Metropolis dynamics of a binary source with two bits of memory

A doubly infinite stationary sequence of bits continues with a 1 after 00, 01, 10 and 11 with probabilities 2/3, 2/3, 1/2 and 2/3. Each site flips at the rate min(1, new probability/old probability). Bound the generator's gap Δ in equilibrium.

All bounds are rounded outwards (lower ones down, upper ones up), and the certificate's g − Σa is rounded down. The percentage width comes from the printed bounds, as does the percentage after “at least”, which is rounded down.

Minus the generator is H = Σhᵢ, where hᵢ flips site i (the dot), and is a projector times the sum g of its two rates:
context | 0 → 1 | 1 → 0 | g
00·00 | 1 | 1/3 | 4/3
00·01 10·00 | 1 | 2/3 | 5/3
00·10 00·11 01·00 11·00 | 1 | 1/2 | 3/2
01·01 10·10 10·11 11·01 | 1 | 1 | 2
01·10 01·11 11·10 11·11 | 1 | 3/8 | 11/8
10·01 | 3/4 | 1 | 7/4

Path coupling gives Δ ≥ κ if a one-site difference between two copies always heals faster, by κ, than it spreads. It spreads to a neighbour at the difference of that neighbour's two flip rates. The worst contexts, one for each net rate:
context | healing rate | spreading rates at offsets −2,−1,1,2 | net
0010·0110 | 7/4 | 1/3, 0, 0, 1/2 | 11/12
1000·0001 | 4/3 | 1/4, 0, 0, 1/4 | 5/6
0011·1010 | 11/8 | 0, 5/8, 0, 0 | 3/4
0001·1100 | 11/8 | 0, 1/6, 5/8, 0 | 7/12
0011·1100 | 11/8 | 0, 5/8, 5/8, 0 | 1/8
So Δ ≥ 1/8. Taking each rate at its worst over all contexts, as Dobrushin does, leaves 4/3 − 1/2 − 5/8 − 5/8 − 1/2, which fails.

On 2 free sites (in parentheses) between fixed ones, the slowest blocks of H are
00(00,01,10,11)00: [[12,−6,−6,0], [−2,8,0,−6], [−2,0,8,−6], [0,−3,−3,6]]/6, characteristic polynomial x(3x − 4)(3x² − 13x + 13), eigenvalues 0, 4/3, (13 − √13)/6, (13 + √13)/6
00(00,01,10,11)01 (and 1 more with this spectrum): [[12,−6,−6,0], [−4,10,0,−6], [−2,0,8,−6], [0,−3,−6,9]]/6, characteristic polynomial x(18x³ − 117x² + 238x − 153), eigenvalues 0, 1.38, 1.92, 3.19
00(00,01,10,11)10 (and 3 more with this spectrum): [[48,−24,−24,0], [−12,36,0,−24], [−16,0,40,−24], [0,−12,−9,21]]/24, characteristic polynomial x(48x³ − 290x² + 543x − 323), eigenvalues 0, 1.37, 1.60, 3.07
01(00,01,10,11)10 (and 3 more with this spectrum): [[16,−8,−8,0], [−8,16,0,−8], [−8,0,16,−8], [0,−3,−3,6]]/8, characteristic polynomial x(x − 2)(4x² − 19x + 17), eigenvalues 0, (19 − √89)/8, 2, (19 + √89)/8

On 3 free sites, the slowest blocks of H are
00(000,001,010,011,100,101,110,111)10 (and 3 more with this spectrum): [[72,−24,−24,0,−24,0,0,0], [−12,60,0,−24,0,−24,0,0], [−16,0,64,−24,0,0,−24,0], [0,−12,−9,45,0,0,0,−24], [−8,0,0,0,56,−24,−24,0], [0,−16,0,0,−24,64,0,−24], [0,0,−12,0,−24,0,60,−24], [0,0,0,−12,0,−9,−9,30]]/24, eigenvalues 0, 1.24, 1.49, 1.83, 2.76, …
01(000,001,010,011,100,101,110,111)10 (and 3 more with this spectrum): [[22,−8,−6,0,−8,0,0,0], [−4,20,0,−8,0,−8,0,0], [−8,0,24,−8,0,0,−8,0], [0,−8,−3,19,0,0,0,−8], [−4,0,0,0,20,−8,−8,0], [0,−8,0,0,−8,24,0,−8], [0,0,−3,0,−8,0,19,−8], [0,0,0,−3,0,−3,−3,9]]/8, eigenvalues 0, 1.23, (39 − √257)/16, 2.06, 2.79, …

A short certificate, checked exactly, is M = 0.5{h₁,h₂} + 0.5{h₂,h₃} + {h₁,h₃} + ΣᵢΣ_P aᵢ(P) g(P) Pᵢ ≥ 0, where h = Σg(P) P, with one projector P for each context:
context | g | a₁, a₂, a₃ | g − Σa
00·00 | 4/3 | 0, 0, 0.16 | 1.17
00·01 | 5/3 | 0.85, −0.3, −0.06 | 1.17
00·10, 01·00 | 3/2 | 0.2, 0, 0.13 | 1.17
00·11 | 3/2 | −0.2, 0.45, 0.08 | 1.17
01·01 | 2 | 0.9, −0.1, 0.03 | 1.17
01·10 | 11/8 | 0.05, 0.05, 0.1 | 1.175
01·11 | 11/8 | −0.25, 0.35, 0.1 | 1.175
10·00 | 5/3 | −0.05, −0.3, 0.84 | 1.17
10·01 | 7/4 | 0.7, −0.85, 0.73 | 1.17
10·10 | 2 | 0.05, −0.1, 0.88 | 1.17
10·11 | 2 | −0.05, 0.05, 0.83 | 1.17
11·00 | 3/2 | 0.14, 0.45, −0.26 | 1.17
11·01 | 2 | 0.85, 0.05, −0.07 | 1.17
11·10 | 11/8 | 0.1, 0.37, −0.27 | 1.175
11·11 | 11/8 | −0.24, 0.65, −0.21 | 1.175
The anticommutators have total weight 1 at each distance up to 2, as in H², and farther terms commute and have products ≥ 0. So the translates of M add up to at most H² − 1.17H, and Δ ≥ 1.17.

The transfer matrix on 00, 01, 10, 11 is [[2,4,0,0], [0,0,2,4], [3,3,0,0], [0,0,2,4]]/6. From x(x − 1)(18x² + 1) = 0 its top eigenvalue is 1, with left vector (3, 4, 4, 8) and right (1, 1, 1, 1). So P(000) = 1/19, P(001) = 2/19, P(010) = 4/57, P(011) = 8/57, P(100) = 2/19, P(101) = 2/19, P(110) = 8/57, P(111) = 16/57.

Upper bounds. A test function Σₓe^(ikx)uₓ gives Δ ≤ f/S, its Dirichlet form over its variance, per site. Below, [w] is 1 where the string w occurs and 0 elsewhere. For u = [0] at k = π/3, f sums probability × rate × |change|² over one direction of each move that contributes: 00(1→0)00 1/57 × 1/3 × 1; 00(1→0)01 1/57 × 2/3 × 1; 00(1→0)1 4/57 × 1/2 × 1; 10(1→0)00 1/57 × 2/3 × 1; 10(1→0)01 1/57 × 1 × 1; 10(1→0)1 4/57 × 1 × 1; 1(1→0)00 4/57 × 1/2 × 1; 1(1→0)01 4/57 × 1 × 1; 1(1→0)1 16/57 × 3/8 × 1. S is the Fourier sum of the covariances at all distances, and both come from unrounded values. The best few distinct bounds from each length of string, with k the best multiple of π/2 or π/3 for each u:
u | mean | covariance at distance 0, 1, … | k | S | f | Δ ≤
[0] | 7/19 | 84/361, 8/361, −14/1083 | π/3 | 1572/5833 | 62/171 | 1.35
[01] | 4/19 | 60/361, −16/361, −10/1083 | π/2 | 60/323 | 62/171 | 527/270
[11] | 8/19 | 88/361, 112/1083, 32/3249 | 0 | 3144/6859 | 12/19 | 361/262
[011] | 8/57 | 392/3249, −64/3249, −64/3249 | π/3 | 0.128 | 46/171 | 2.11
[111] | 16/57 | 656/3249, 352/3249, 448/9747 | 0 | 0.514 | 130/171 | 1.48
[1111] | 32/171 | 0.152, 0.0897, 0.0482, 0.0204 | 0 | 0.470 | 1192/1539 | 1.65
Optimizing u on 3, 4, 5, 7, 9 sites (4, 8, 16, 64, 256 parameters, 0.6 s) gives Δ ≤ 1.3185, 1.31715, 1.31691, 1.31690, 1.31690 at k = 5π/16.

Lower bounds. Let εₘ be the least nonzero level of m consecutive terms with the worst fixed boundary. Terms more than 2 apart commute, so their products are ≥ 0, and ‖h‖ ≤ 2. Squaring the block and adding its translates, as Knabe did, then gives Δ ≥ (mεₘ − 2² × 2)/(m − 2). Gosset and Mozgunov's weights j(m + 1 − j) on the terms give (225/196)(ε₈ − 16/15) at m = 8. More flexibly, a semidefinite program makes Σᵢⱼhᵢhⱼ/(m − |i − j|) − γΣhᵢ/m + Y⊗1 − 1⊗Y ≥ 0 on the block, where Y acts on the excited states of m − 1 terms, within each class of strings that they connect. Over all translates Y cancels and only distant products are missing, so H² ≥ γH and Δ ≥ γ.
m | largest matrix | εₘ ≥ | that boundary | Knabe | Gosset–Mozgunov | unknowns in Y | γ | seconds
3 | 8 | 1.226 | 01…10 | none | none | 96 | 1.296 | 0.09
4 | 16 | 1.246 | 00…10 | none | none | 448 | 1.3143 | 0.2
5 | 32 | 1.253 | 01…10 | none | none | 1920 | 1.31677 | 2
6 | 64 | 1.257 | 01…10 | none | none | – | not run | 0.04
7 | 128 | 1.263 | 01…10 | 0.1682 | none | – | not run | 0.2
8 | 256 | 1.261 | 01…10 | 0.348 | 0.223 | – | not run | 0.5

What mattered at m = 5. Each version of that inequality is limited by a worst block state (uncertified), whose products at distance 0, 1, … add up to about the best γ, in units of its energy. With Y = 0 it has 22, 28, <1, 28, 22% of its energy on successive terms (averaged over degenerate states), whereas Y forces equal shares.
version | % of its energy in the leading contexts | products by distance | γ
Y = 0 | 11·11: 26, 01·11: 12, 11·10: 12, 10·11: 11, the rest: 39 | 1.590, −0.323, −0.125, 0.001, ≈0 | 1.14
no products beyond distance 2 | 11·11: 21, 10·11: 11, 11·01: 11, 01·11: 9, the rest: 48 | 1.614, −0.199, −0.105 | 1.3105
full | 11·11: 21, 10·11: 11, 11·01: 11, 01·11: 9, the rest: 48 | 1.615, −0.198, −0.102, 0.001, 0.0003 | 1.31677

So 1.31677 ≤ Δ ≤ 1.31690, a width of 0.0099% of the upper bound. The level ε₈ ≤ 1.262, with 23, 23, 2, 2, 2, 2, 23, 23% of its energy on successive terms (averaged over its degenerate states), lies at least 4.1% below Δ: the ends put it inside the bulk gap.